Closed-form bounds for a C₁₁H₁₁ non-Kekulé triradical with one square in the Hubbard model

The molecule is C₁₁H₁₁, with the SMILES [CH2]C(=C)C1=CC(=C([CH2])[CH2])C1=C. Its 11 carbons, numbered in that order, have one π orbital each, and the 11 bonds are 1–2–3, 4–5–6–7–8, 10–11, 2–4, 4–10, 6–10 and 7–9. The Hamiltonian is H = −t Σ hᵢⱼ + U Σ nᵢ↑nᵢ↓, where hᵢⱼ = Σσ (c†ᵢσ cⱼσ + h.c.) hops along a bond. Here t = 1 and U = 2, so energies are in units of t.

We bracket E₀, the lowest energy of this finite lattice model with 11 π electrons, from the bond graph and its spectrum. Working figures are rounded, while bounds come from interval arithmetic.

Bounds are rounded outwards (lower ones down, upper ones up), and working figures to the nearest. Gaps and percentages come from the printed bounds, and a percentage after “at least” is rounded down.

The graph is bipartite, with the seven atoms 1, 3, 4, 6, 8, 9 and 11 on one sublattice and four on the other, so by Lieb's theorem the ground state has spin 3/2. Its adjacency matrix A has three zero eigenvalues, and the others are ±x, where y = x² solves y⁴ − 11y³ + 37y² − 43y + 12 = 0. So x = 2.4325, 1.7321, 1.2963 and 0.6342. Dropping the repulsion gives E₀ ≥ −2Σx ≥ −12.191.

Langer and Mattis's bound splits H − 5.5 by spin, into two copies of Tσ + 0.5Σsᵢ(nᵢσ − ½), where Tσ is one spin's hopping and sᵢ = 2nᵢ,−σ − 1 = ±1 is conserved. With s the diagonal matrix of those signs, each is at least −½tr√(A² + 0.25 − 0.5(As + sA)). Changing sign on one sublattice reverses only the last term, so by concavity it can be dropped:
E₀ ≥ 5.5 − tr√(A² + 0.25) ≈ 5.5 − 2(2.4834 + 1.8028 + 1.3894 + 0.8076) − 3×0.5 = −8.9664, and the certified bound is E₀ ≥ −8.967.

Counting closed walks avoids the eigenvalues. From tr A² = 22, Jensen's inequality gives E₀ ≥ 5.5 − 11√(2 + 0.25) ≥ −11.000. The graph has 11 bonds, 16 two-bond paths, 20 three-bond paths, five three-armed stars, one 4-cycle and three tailed 4-cycles, so tr A⁴ = 2×11 + 4×16 + 8×1 = 94 and tr A⁶ = 2×11 + 12×16 + 6×20 + 12×5 + 48×1 + 12×3 = 478. The Gauss rule with these moments of y = x² has nodes at the roots of 55y² − 319y + 168, 0.586 and 5.214, with weights 7.639 and 3.361. It can only overestimate √(y + 0.25), whose fourth derivative is negative, so E₀ ≥ −9.341, which recovers 82% of the 2.033 that Jensen lost.

For upper bounds, let the two spins fill the negative levels of −A with opposite staggered potentials ±Δ. At Δ = 0.6, with ω = √(x² + Δ²), each eigenvalue ±x contributes −x²/ω to the hopping energy and Δ/ω to the total staggered moment.

x | eigenvalues | ω | x²/ω | Δ/ω
2.4325 | 2 | 2.5054 | 2.3617 | 0.2395
1.7321 | 2 | 1.8331 | 1.6367 | 0.3273
1.2963 | 2 | 1.4284 | 1.1764 | 0.4201
0.6342 | 2 | 0.8730 | 0.4607 | 0.6873
0.0000 | 3 | 0.6000 | 0.0000 | 1.0000

The hopping energy is −11.2710, and the moment per atom is m = 0.57713. Each atom's double occupancy is (1 − mᵢ²)/4, and uneven moments only lower the total, so this spin-density wave's repulsion is at most 5.5(1 − m²) ≈ 3.6681, and E₀ ≤ −7.602. A self-consistent unrestricted determinant reaches −7.748, with |n↑ − n↓| = 0.73 (1, 3, 8, 9), 0.50 (11), 0.49 (5), 0.48 (4, 6), 0.32 (10) and 0.29 (2, 7) on the atoms in brackets.

A product of singlets puts the two-electron ground state on 2–4, 5–6, 7–9 and 10–11 (1 − √5 = −1.2361 each), and leaves one electron on each of atoms 1, 3 and 8. The other seven bonds average to zero, so E₀ ≤ −4.944.

With the unrestricted determinant, −8.967 ≤ E₀ ≤ −7.748, a gap of 16% of that state's binding energy from separate atoms. A Lanczos vector over 108,900 determinants reaches −8.257, so at least 41% of that gap is on the upper side. The ground state is also a trial state at any other U′, with energy E₀ + (U′ − 2)D, where D = Σ⟨nᵢ↑nᵢ↓⟩. Langer and Mattis's bound is −12.191 at U′ = 0 and −6.147 at U′ = 5, so (−6.147 + 8.257)/3 ≤ D ≤ (−8.257 + 12.191)/2. The mean double occupancy D/11 therefore lies between 0.063 and 0.179.